Infinite repulsion and resonating singlets on a graph of seven sites and 13 bonds

N electrons, at most one to a site, have the one-particle Hamiltonian T for each spin. Enclose the lowest eigenvalue E₀ for
  (a) T = (−c₁†c₂ − c₁†c₃ − 2c₁†c₄ − c₁†c₅ − c₁†c₆ − c₂†c₃ − 2c₂†c₄ − c₂†c₇ − c₃†c₄ − c₄†c₅ − c₄†c₆ − c₄†c₇ − c₅†c₆ + h.c.) − 2c₁†c₁ − 2c₂†c₂ − 4c₄†c₄; N = 6
  (b) T = (−c₁†c₂ − c₁†c₃ + c₁†c₄ − 2c₁†c₅ − 4c₁†c₆ − c₂†c₃ − 3c₂†c₄ − 2c₂†c₇ − c₃†c₄ + c₄†c₅ + 2c₄†c₆ − c₄†c₇ − 2c₅†c₆ + h.c.) − 8c₁†c₁ − 8c₂†c₂ − 4c₄†c₄ − 6c₆†c₆; N = 6
  (c) T = (−4c₁†c₂ − 2c₁†c₃ − 5c₁†c₄ − 2c₁†c₅ − 2c₁†c₆ − 2c₂†c₃ − 6c₂†c₄ − c₂†c₇ − 2c₃†c₄ − 2c₄†c₅ − 2c₄†c₆ − 2c₄†c₇ − 4c₅†c₆ + h.c.) − 8c₁†c₁ − 8c₂†c₂ + c₃†c₃ − 15c₄†c₄ − 5c₅†c₅ − 6c₆†c₆; N = 6
  (d) T = (−c₁†c₂ − c₁†c₃ − 2c₁†c₄ − c₁†c₅ − c₁†c₆ − c₂†c₃ − 3c₂†c₄ − 2c₂†c₇ − c₃†c₄ − c₄†c₅ − c₄†c₆ − c₄†c₇ − c₅†c₆ + h.c.) − c₁†c₁ − 9c₂†c₂ − 3c₄†c₄ − c₇†c₇; N = 6

Bounds are rounded outwards (lower ones down, upper ones up). Percentages come from the rounded numbers as printed.

(a) Let P remove double occupancy, so that the Hamiltonian is H = PTP, summed over spins. For b = Σ vᵢcᵢ, the positive operator bPb†, summed over spins, acts as 2Σ vᵢ²(1 − nᵢ) minus the cross terms of b†b (Brandt and Giesekus). With b = c₁ + c₂ + c₃ + c₄, c₁ + c₄ + c₅ + c₆, c₂ + c₄ + c₇, the vᵢ² add to (2, 2, 1, 3, 1, 1, 1), and
  H = Σ bPb† − 22 + 2n₁ + 2n₂ + 2n₃ + 2n₄ + 2n₅ + 2n₆ + 2n₇.
Filling the six sites with the smallest coefficients gives E₀ ≥ −22 + 12 = −10.

Apply every b† of both spins to the vacuum, and then P. Each Pb† annihilates the result, since Pb†P = Pb† and b†² = 0. Up to a common factor, each b†↑b†↓ places one singlet (i,j) = (c†ᵢ↑c†ⱼ↓ + c†ⱼ↑c†ᵢ↓)/√2 with amplitude vᵢvⱼ. Two coverings of the same sites form loops together, and overlap by (−½)^(N/2 − loops). Each row collects the coverings with the same empty sites:
empty sites | state | squared norm
1 | (2,3)(4,7)(5,6) + (2,7)(3,4)(5,6) | 1 + 1 − 1 = 1
2 | (1,3)(4,7)(5,6) | 1
3 | (1,2)(4,7)(5,6) + (1,4)(2,7)(5,6) | 1 + 1 − 1 = 1
4 | (1,3)(2,7)(5,6) | 1
5 | (1,3)(2,7)(4,6) + (1,6)(2,3)(4,7) + (1,6)(2,7)(3,4) | 1 + 1 + 1 + 1/2 − 1 − 1 = 3/2
6 | (1,3)(2,7)(4,5) + (1,5)(2,3)(4,7) + (1,5)(2,7)(3,4) | 1 + 1 + 1 + 1/2 − 1 − 1 = 3/2
7 | (1,3)(2,4)(5,6) | 1
This state is not zero, the squares vanish on it, and it leaves only the costliest sites empty. The bounds meet, so E₀ = −10.

(b) With b = c₁ + c₂ + c₃ + c₄, 2c₁ − c₄ + c₅ + 2c₆, 2c₂ + c₄ + c₇, the vᵢ² add to (5, 5, 1, 3, 1, 4, 1), and
  H = Σ bPb† − 40 + 2n₁ + 2n₂ + 2n₃ + 2n₄ + 2n₅ + 2n₆ + 2n₇.
Filling the six sites with the smallest coefficients gives E₀ ≥ −40 + 12 = −28.

The projected product has the parts
empty sites | state | squared norm
1 | 2(2,3)(4,7)(5,6) + 4(2,7)(3,4)(5,6) | 4 + 16 − 8 = 12
2 | 2(1,3)(4,7)(5,6) | 4
3 | 2(1,2)(4,7)(5,6) + 4(1,4)(2,7)(5,6) | 4 + 16 − 8 = 12
4 | 4(1,3)(2,7)(5,6) | 16
5 | −4(1,3)(2,7)(4,6) + 4(1,6)(2,3)(4,7) + 8(1,6)(2,7)(3,4) | 16 + 16 + 64 − 8 + 32 − 32 = 88
6 | −2(1,3)(2,7)(4,5) + 2(1,5)(2,3)(4,7) + 4(1,5)(2,7)(3,4) | 4 + 4 + 16 − 2 + 8 − 8 = 22
7 | 4(1,3)(2,4)(5,6) | 16
This state is not zero, the squares vanish on it, and it leaves only the costliest sites empty. The bounds meet, so E₀ = −28.

(c) With b = 2c₁ + 2c₂ + c₃ + 2c₄, c₁ + c₄ + 2c₅ + 2c₆, c₂ + 2c₄ + c₇, the vᵢ² add to (5, 5, 1, 9, 4, 4, 1), and
  H = Σ bPb† − 58 + 2n₁ + 2n₂ + 3n₃ + 3n₄ + 3n₅ + 2n₆ + 2n₇.
Filling the six sites with the smallest coefficients gives E₀ ≥ −58 + 14 = −44.

The projected product has the parts
empty sites | state | squared norm
1 | 16(2,3)(4,7)(5,6) + 8(2,7)(3,4)(5,6) | 256 + 64 − 128 = 192
2 | 16(1,3)(4,7)(5,6) | 256
3 | 32(1,2)(4,7)(5,6) + 16(1,4)(2,7)(5,6) | 1024 + 256 − 512 = 768
4 | 8(1,3)(2,7)(5,6) | 64
5 | 4(1,3)(2,7)(4,6) + 8(1,6)(2,3)(4,7) + 4(1,6)(2,7)(3,4) | 16 + 64 + 16 + 16 − 16 − 32 = 64
6 | 4(1,3)(2,7)(4,5) + 8(1,5)(2,3)(4,7) + 4(1,5)(2,7)(3,4) | 16 + 64 + 16 + 16 − 16 − 32 = 64
7 | 16(1,3)(2,4)(5,6) | 256
The squares vanish on this state. Its energy is the rest of H with every nᵢ = 1, less the empty sites' coefficients averaged by these norms: ⟨H⟩ = −41 − (768·2 + 896·3)/1664 = −566/13 ≤ −43.5384.

Hence −44 ≤ E₀ ≤ −43.5384, a gap of 30% of the trial energy's depth below the best single configuration (at −42). Numerically (uncertified) E₀ ≈ −43.6359, so the lower bound has 79% of the slack.

(d) With b = c₁ + c₂ + c₃ + c₄, c₁ + c₄ + c₅ + c₆, 2c₂ + c₄ + c₇, the vᵢ² add to (2, 5, 1, 3, 1, 1, 1), and
  H = Σ bPb† − 28 + 3n₁ + n₂ + 2n₃ + 3n₄ + 2n₅ + 2n₆ + n₇.
Filling the six sites with the smallest coefficients gives E₀ ≥ −28 + 11 = −17.

The projected product has the parts
empty sites | state | squared norm
1 | (2,3)(4,7)(5,6) + 2(2,7)(3,4)(5,6) | 1 + 4 − 2 = 3
2 | (1,3)(4,7)(5,6) | 1
3 | (1,2)(4,7)(5,6) + 2(1,4)(2,7)(5,6) | 1 + 4 − 2 = 3
4 | 2(1,3)(2,7)(5,6) | 4
5 | 2(1,3)(2,7)(4,6) + (1,6)(2,3)(4,7) + 2(1,6)(2,7)(3,4) | 4 + 1 + 4 + 1 − 4 − 2 = 4
6 | 2(1,3)(2,7)(4,5) + (1,5)(2,3)(4,7) + 2(1,5)(2,7)(3,4) | 4 + 1 + 4 + 1 − 4 − 2 = 4
7 | 2(1,3)(2,4)(5,6) | 4
So ⟨H⟩ = −14 − (7·3 + 5 + 11·2)/23 = −370/23 ≤ −16.0869.

Hence −17 ≤ E₀ ≤ −16.0869, a gap of 44% of the trial energy's depth below the best single configuration (at −14). Numerically E₀ ≈ −16.2718, so the lower bound has 80% of the slack.